Local-energy lower bounds in the M = 0⁻ sector of charges −1, −1, +3 with masses 2, 1, 12 in a plane

Particles 1, 2 and 3 have charges −1, −1, +3 and masses 2, 1, 12, and move in a continuous plane, with 1/r potentials. With ħ = 1,
H = p₁²/4 + p₂²/2 + p₃²/24 − 3/r₁ − 3/r₂ + 1/r₁₂,
where r₁ and r₂ are measured from particle 3 and p₃ = −p₁ − p₂.
The M = 0⁻ sector has angular momentum 0 and odd parity under reflection. It has no s orbitals, so its continuum starts at E∞ = −24/7, the 2p energy of the pair (1, 3), whose reduced mass is 12/7. Bound the bottom E₁ of its spectrum from below without knowing any higher level, with gaps relative to the binding energy B = E∞ − E₁.

Bounds and the final range are rounded outwards (lower ends down, upper ends up). Gaps come from the printed numbers.

Barta's inequality. Every function of the sector is A times a function of r₁, r₂, r₁₂, with A = x₁y₂ − y₁x₂. Take φ = N exp(−S) with N = A, which needn't be normalizable. Writing ψ = φf gives ⟨H⟩ = ∫ |φ|² Σᵢ|∇ᵢf|²/(2mᵢ) + ⟨Hφ/φ⟩, so E₁ is at least the infimum of the local energy Hφ/φ = V + Σᵢ(ΔᵢS − |∇ᵢS|² + 2∇ᵢS·∇ᵢN/N)/(2mᵢ), as the kinetic energy annihilates N. The poles of the potential V cancel if S's slope in each distance is exactly that pair's reduced mass times its attraction, divided by ½ (in a plane) plus the order of N's zero where that pair meets, here (12/7) × 3/1.5, (12/13) × 3/1.5 and −(2/3) × 1/1.5. That gives S₀ ≈ (24/7)r₁ + 1.84615r₂ − (4/9)r₁₂ and, with θᵢ the angle at particle i,
Hφ/φ ≈ −5.423 + 0.762 cos θ₁ + 0.821 cos θ₂ − 0.527 cos θ₃.
This is least on a straight line, since a stationary triangle would need all three cosines' coefficients to share a strict sign. With particle 1, 2 or 3 in the middle it is −5.891, −6.009 or −3.313, so E₁ ≥ −6.01. Dropping the repulsion and p₃² gives −6, which is better. From above, 140 Hylleraas terms give E₁ ≤ −4.36300, which sets the scale B ≈ 0.9344.

Cubic corrections. Take S = S₀ + P/(ℓ² + r₁² + r₂²) with ℓ = 0.9, where the cubic P leaves those slopes unchanged wherever two particles meet. Hφ/φ is concave in P, so the best P solves a convex problem. Its terms were dropped one at a time, always the one least missed on a sample of triangles. The table admits them in the reverse order, and gives the best bound so far:
term added | E₁ ≥ | gap/B
r₂² | −6.01 | 1.8
r₁³ | −6.01 | 1.8
r₂(r₁² − r₁₂²) | −5.83 | 1.6
r₂³ | −5.53 | 1.2
[r₁r₂(r₁ + r₂ − r₁₂) + r₁₂(r₁² + r₂²)/2] | −5.26 | 0.96
r₁(r₂² − r₁₂²) | −5.13 | 0.82
r₁₂³ | −4.813 | 0.48
r₁² | −4.705 | 0.37
r₁₂² | −4.69 | 0.35
r₁₂(r₁² − r₂²) | −4.689 | 0.35
With all the terms, ℓ = 0.4 gives −4.759, ℓ = 2 gives −4.689 and ℓ = 5 gives −4.861.

Certificates. Clearing denominators turns Hφ/φ − E into a polynomial of degree 11, and its Bernstein coefficients are checked to be nonnegative on boxes of size and shape that cover all triangles, however large. With P's coefficients rounded, which can cost a little,
P = 0.42r₂² − 0.57r₁³ − 0.46r₂³ − 0.5r₂(r₁² − r₁₂²) proves E₁ ≥ −5.55;
P = 0.38r₂² − 0.74r₁³ − 0.8r₂³ − 0.29r₁₂³ − 0.39r₁(r₂² − r₁₂²) − 0.65r₂(r₁² − r₁₂²) + 0.74[r₁r₂(r₁ + r₂ − r₁₂) + r₁₂(r₁² + r₂²)/2] proves E₁ ≥ −4.82;
P = 0.478r₁² + 0.424r₂² − 0.726r₁³ − 0.606r₂³ − 0.197r₁₂³ − 0.355r₁(r₂² − r₁₂²) − 0.512r₂(r₁² − r₁₂²) + 0.457[r₁r₂(r₁ + r₂ − r₁₂) + r₁₂(r₁² + r₂²)/2] proves E₁ ≥ −4.705. On a few triangles, the local energy of S₀ compares as follows with that for the last P, whose three parts use the unrounded slopes:
r₁, r₂, r₁₂ | Hφ/φ for S₀ | S's three slopes | V | terms linear in S | quadratic term | Hφ/φ
0.3, 0.6, 0.3 | −5.89 | 3.47, 1.76, −0.273 | −11.667 | 12.744 | −5.745 | −4.668
0.3, 1.5, 1.2 | −5.89 | 3.45, 1.33, 0.0561 | −11.17 | 11.57 | −4.79 | −4.39
0.3, 1.5, 1.8 | −3.31 | 3.49, 1.43, 0.0516 | −11.44 | 11.67 | −4.42 | −4.19
0.6, 0.3, 0.3 | −6.01 | 3.26, 1.91, −0.296 | −11.667 | 12.731 | −5.736 | −4.672
0.6, 3, 3 | −4.60 | 3.44, 1.16, 0.194 | −5.67 | 5.75 | −4.50 | −4.42
0.9, 1.2, 1.5 | −4.31 | 3.15, 1.58, 0.0433 | −5.17 | 4.88 | −4.34 | −4.63
1.5, 0.6, 1.2 | −5.32 | 2.76, 1.92, −0.0499 | −6.17 | 6.60 | −4.48 | −4.05
1.8, 2.4, 3 | −4.31 | 3.00, 1.42, 0.164 | −2.5833 | 2.3238 | −4.0751 | −4.3346

What holds the cubic bound down at ℓ = 0.9. The dual optimum (uncertified) is a distribution over the triangles where Hφ/φ is least. Each row merges nearby triangles and shows the heaviest:
weight | r₁, r₂, r₁₂
63% | 0.62, 1.00, 1.30
19% | infinitely large, as 1.00 : 1.00 : ≈ 0 (flat)
9% | 0.085, 0.838, 0.753 (flat)
5% | 0.450, 0.408, 0.042 (flat)
4% | 0.755, ≈ 0, 0.755 (flat)
< 1% | all others

Higher degrees. Take S = S₀ + P/(ℓ² + r₁² + r₂²)ⁿ, with P of degree 2n + 1 and ℓ from a coarse scan:
n | coefficients | ℓ | E₁ ≥ | gap/B | seconds
1 | 10 | 0.9 | −4.689 | 0.35 | 1
2 | 40 | 1 | −4.3989 | 0.038 | 7
3 | 98 | 0.9 | −4.36873 | 0.0061 | 50
So −4.36873 ≤ E₁ ≤ −4.36300. The binding energy lies between 0.93442 and 0.94016.